Bounds on He₄H₂⁸⁺ (line, R = 1.25 bohr) carried over from other molecules

Two electrons move in the continuum around fixed nuclei: He(1), He(2), He(3), H(1), He(4) and H(2) lie on a line in that order, with spacing R, where R = 1.25. In atomic units Ĥ = h₁ + h₂ + 1/r₁₂, with h = −∇²/2 − 2/r_He(1) − 2/r_He(2) − 2/r_He(3) − 1/r_H(1) − 2/r_He(4) − 1/r_H(2). Energies omit the nuclear repulsion, 3·2/1.25 + 2·4/1.25 + 1/2.5 + 2/2.5 + 2·4/2.5 + 2·2/3.75 + 4/3.75 + 2/5 + 4/5 + 2/6.25 ≈ 19.253. The point group is C∞v, of whose rotations about the z axis only multiples of 45° are used to sort the states. How well do certified results for other charges and sizes bound the energy E of its lowest singlet and triplet, with no new integral?

Bounds are rounded outwards (lower ones down, upper ones up), with L/κ and its weighted sum rounded down and the cost of missing charge up. Percentages come from the printed numbers.

Let another molecule have the certified lower bound L, and fit on some of these centres when enlarged κ times. Scaling gives κT − ΣZ/r + 1/r₁₂ ≥ L/κ with its charges Z, where T is the kinetic energy. From a library of solved molecules of comparable charge and size, a linear program picks some, with weights w that use no more repulsion than Ĥ has (Σw ≤ 1), and leave a share t = 1 − Σwκ ≥ 0 of T. If charges totalling z are missing once w is rounded down, they and tT are bounded like a hydrogenic atom, which costs z²/t for singlets and 5z²/(8t) for triplets. Then E is at least Σ wL/κ less that cost. Each row names a molecule, its charges and the centres that it is put on, and κ is the first two centres' distance here over that in the molecule (rounded up if irrational).

singlets of diatomics | L | κ | Z at He(1) | Z at He(2) | Z at He(3) | Z at H(1) | Z at He(4) | Z at H(2) | L/κ | w
C₂¹⁰⁺ (6, 6) on He(1), He(2) | −44.857 | 1.25/1.25 = 1 | 6 | 6 | 0 | 0 | 0 | 0 | −44.857 | 1/3
C₂¹⁰⁺ (6, 6) on He(3), H(1) | −44.857 | 1.25/1.25 = 1 | 0 | 0 | 6 | 6 | 0 | 0 | −44.857 | 1/18
C₂¹⁰⁺ (6, 6) on He(4), H(2) | −44.857 | 1.25/1.25 = 1 | 0 | 0 | 0 | 0 | 6 | 6 | −44.857 | 1/18
N₂¹²⁺ (7, 7) on He(3), He(4) | −57.682 | 2.5/1.5 = 5/3 | 0 | 0 | 7 | 0 | 7 | 0 | −34.610 | 5/21
N₂¹²⁺ (7, 7) on H(1), H(2) | −57.682 | 2.5/1.5 = 5/3 | 0 | 0 | 0 | 7 | 0 | 7 | −34.610 | 2/21
weighted sum |  | 1 | 2 | 2 | 2 | 1 | 2 | 1 | −31.4732 | 7/9

No charge is missing, so E ≥ −31.4732.

singlets of up to five centres | L | κ | Z at He(1) | Z at He(2) | Z at He(3) | Z at H(1) | Z at He(4) | Z at H(2) | L/κ | w
Be₂Li⁹⁺ (4, 3, 4) on He(1), He(2), He(3) | −23.817 | 1.25/1.25 = 1 | 4 | 3 | 4 | 0 | 0 | 0 | −23.817 | 0.036
Li₂H₂⁶⁺ (3, 1, 1, 3) on He(1), He(2), H(1), He(4) | −12.173 | 1.25/1.25 = 1 | 3 | 1 | 0 | 1 | 3 | 0 | −12.173 | 0.083
Be₄¹⁴⁺ (4, 4, 4, 4) on He(1), He(2), H(1), He(4) | −35.017 | 1.25/0.8 = 1.5625 | 4 | 4 | 0 | 4 | 4 | 0 | −22.411 | 0.064
Be₄¹⁴⁺ (4, 4, 4, 4) on He(2), He(3), He(4), H(2) | −35.017 | 1.25/0.8 = 1.5625 | 0 | 4 | 4 | 0 | 4 | 4 | −22.411 | 0.25
LiHe₂H⁶⁺ (3, 1, 2, 2) on He(1), He(2), He(3), H(1) | −9.972 | 1.25/2 = 0.625 | 3 | 1 | 2 | 2 | 0 | 0 | −15.956 | 0.11
HeH₄⁴⁺ (2, 1, 1, 1, 1) on He(1), He(2), He(3), H(1), He(4) | −5.188 | 1.25/2 = 0.625 | 2 | 1 | 1 | 1 | 1 | 0 | −8.301 | 0.381
He₃H₂⁶⁺ (2, 1, 2, 1, 2) on He(1), He(2), He(3), H(1), He(4) | −8.472 | 1.25/1.5 = 5/6 | 2 | 1 | 2 | 1 | 2 | 0 | −10.167 | 0.055
O₂¹⁴⁺ (8, 8) on He(1), He(3) | −76.025 | 2.5/1.25 = 2 | 8 | 0 | 8 | 0 | 0 | 0 | −38.013 | 0.017
weighted sum |  | 2989/3000 | 1.987 | 1.993 | 1.991 | 0.995 | 1.996 | 1 | −15.0281 | 0.996

With z = 0.013 + 0.007 + 0.009 + 0.005 + 0.004 and t = 11/3000, E ≥ −15.0281 − 0.3939 = −15.4220.

singlets of up to six centres | L | κ | Z at He(1) | Z at He(2) | Z at He(3) | Z at H(1) | Z at He(4) | Z at H(2) | L/κ | w
He₄H⁷⁺ (2, 2, 2, 1, 2) on He(1), He(2), He(3), H(1), He(4) | −11.787 | 1.25/1.25 = 1 | 2 | 2 | 2 | 1 | 2 | 0 | −11.787 | 0.5
He₅H⁹⁺ (2, 2, 2, 1, 2, 2) on He(1), He(2), He(3), H(1), He(4), H(2) | −12.810 | 1.25/1.25 = 1 | 2 | 2 | 2 | 1 | 2 | 2 | −12.810 | 0.5
weighted sum |  | 1 | 2 | 2 | 2 | 1 | 2 | 1 | −12.2985 | 1

No charge is missing, so E ≥ −12.2985. From above, the library's best singlet trial function for this shape, that of He₅H⁹⁺ (2, 2, 2, 1, 2, 2) on He(1), He(2), He(3), H(1), He(4), H(2), with κ = 1, has T ≤ 3.957, 1/r₁₂ ≤ 0.488 and Σ1/r ≥ 1.025 at He(1), 2.163 at He(2), 2.101 at He(3), 1.369 at H(1), 1.692 at He(4) and 0.954 at H(2), so E ≤ 3.957 + (0.488 − 2·1.025 − 2·2.163 − 2·2.101 − 1.369 − 2·1.692 − 0.954) ≤ −11.840.

triplets of diatomics | L | κ | Z at He(1) | Z at He(2) | Z at He(3) | Z at H(1) | Z at He(4) | Z at H(2) | L/κ | w
C₂¹⁰⁺ (6, 6) on He(1), He(2) | −44.837 | 1.25/1.25 = 1 | 6 | 6 | 0 | 0 | 0 | 0 | −44.837 | 1/3
C₂¹⁰⁺ (6, 6) on He(3), H(1) | −44.837 | 1.25/1.25 = 1 | 0 | 0 | 6 | 6 | 0 | 0 | −44.837 | 1/18
C₂¹⁰⁺ (6, 6) on He(4), H(2) | −44.837 | 1.25/1.25 = 1 | 0 | 0 | 0 | 0 | 6 | 6 | −44.837 | 1/18
N₂¹²⁺ (7, 7) on He(3), He(4) | −57.681 | 2.5/1.5 = 5/3 | 0 | 0 | 7 | 0 | 7 | 0 | −34.609 | 5/21
N₂¹²⁺ (7, 7) on H(1), H(2) | −57.681 | 2.5/1.5 = 5/3 | 0 | 0 | 0 | 7 | 0 | 7 | −34.609 | 2/21
weighted sum |  | 1 | 2 | 2 | 2 | 1 | 2 | 1 | −31.4639 | 7/9

No charge is missing, so E ≥ −31.4639.

triplets of up to five centres | L | κ | Z at He(1) | Z at He(2) | Z at He(3) | Z at H(1) | Z at He(4) | Z at H(2) | L/κ | w
Be₄¹⁴⁺ (4, 4, 4, 4) on He(1), He(2), H(1), He(4) | −35.015 | 1.25/0.8 = 1.5625 | 4 | 4 | 0 | 4 | 4 | 0 | −22.410 | 0.047
Be₄¹⁴⁺ (4, 4, 4, 4) on He(2), He(3), He(4), H(2) | −35.015 | 1.25/0.8 = 1.5625 | 0 | 4 | 4 | 0 | 4 | 4 | −22.410 | 0.25
LiHe₂H⁶⁺ (3, 1, 2, 2) on He(1), He(2), He(3), H(1) | −9.888 | 1.25/2 = 0.625 | 3 | 1 | 2 | 2 | 0 | 0 | −15.821 | 0.018
LiHe₂H⁶⁺ (3, 2, 2, 1) on He(1), He(2), He(3), H(1) | −10.476 | 1.25/2 = 0.625 | 3 | 2 | 2 | 1 | 0 | 0 | −16.762 | 0.018
Be₄¹⁴⁺ (4, 4, 4, 4) on He(1), He(2), He(3), H(1) | −39.963 | 1.25/0.8 = 1.5625 | 4 | 4 | 4 | 4 | 0 | 0 | −25.577 | 0.029
HeH₄⁴⁺ (2, 1, 1, 1, 1) on He(1), He(2), He(3), H(1), He(4) | −5.118 | 1.25/2 = 0.625 | 2 | 1 | 1 | 1 | 1 | 0 | −8.189 | 0.309
He₃H₂⁶⁺ (2, 1, 2, 1, 2) on He(1), He(2), He(3), H(1), He(4) | −8.359 | 1.25/1.5 = 5/6 | 2 | 1 | 2 | 1 | 2 | 0 | −10.031 | 0.172
BeH₄⁶⁺ (4, 1, 1, 1, 1) on He(1), He(2), He(3), H(1), He(4) | −12.842 | 1.25/1.5 = 5/6 | 4 | 1 | 1 | 1 | 1 | 0 | −15.411 | 0.154
weighted sum |  | 299/300 | 1.99 | 1.993 | 1.995 | 0.993 | 1.995 | 1 | −14.6131 | 0.997

With z = 0.01 + 0.007 + 0.005 + 0.007 + 0.005 and t = 1/300, E ≥ −14.6131 − 0.2168 = −14.8299.

triplets of up to six centres | L | κ | Z at He(1) | Z at He(2) | Z at He(3) | Z at H(1) | Z at He(4) | Z at H(2) | L/κ | w
He₄H⁷⁺ (2, 2, 2, 1, 2) on He(1), He(2), He(3), H(1), He(4) | −11.339 | 1.25/1.25 = 1 | 2 | 2 | 2 | 1 | 2 | 0 | −11.339 | 0.5
He₅H⁹⁺ (2, 2, 2, 1, 2, 2) on He(1), He(2), He(3), H(1), He(4), H(2) | −12.762 | 1.25/1.25 = 1 | 2 | 2 | 2 | 1 | 2 | 2 | −12.762 | 0.5
weighted sum |  | 1 | 2 | 2 | 2 | 1 | 2 | 1 | −12.0505 | 1

No charge is missing, so E ≥ −12.0505. From above, the library's best triplet trial function for this shape, that of He₅H⁹⁺ (2, 2, 2, 1, 2, 2) on He(1), He(2), He(3), H(1), He(4), H(2), with κ = 1, has T ≤ 4.201, 1/r₁₂ ≤ 0.312 and Σ1/r ≥ 0.905 at He(1), 1.913 at He(2), 1.754 at He(3), 1.333 at H(1), 2.170 at He(4) and 1.224 at H(2), so E ≤ 4.201 + (0.312 − 2·0.905 − 2·1.913 − 2·1.754 − 1.333 − 2·2.170 − 1.224) ≤ −11.528.

Solving this system directly shows the losses. In brackets is each bound's distance from the direct upper bound, relative to the ionization energy (the ion's ground energy, from a separate trial function, less this level's upper bound: −6.613 + 12.246 = 5.633 for ¹Σ⁺, −6.613 + 11.851 = 5.238 for ³Σ⁺):

spin | direct enclosure | direct, without electron repulsion | carried lower bounds | carried upper bound
singlet | [−12.25009, −12.24649] | −13.434 (21%) | −31.4732 (341%), −15.4220 (56%), −12.2985 (0.92%) | −11.840 (7.2%)
triplet | [−11.8556, −11.8518] | −12.595 (14%) | −31.4639 (374%), −14.8299 (57%), −12.0505 (3.8%) | −11.528 (6.2%)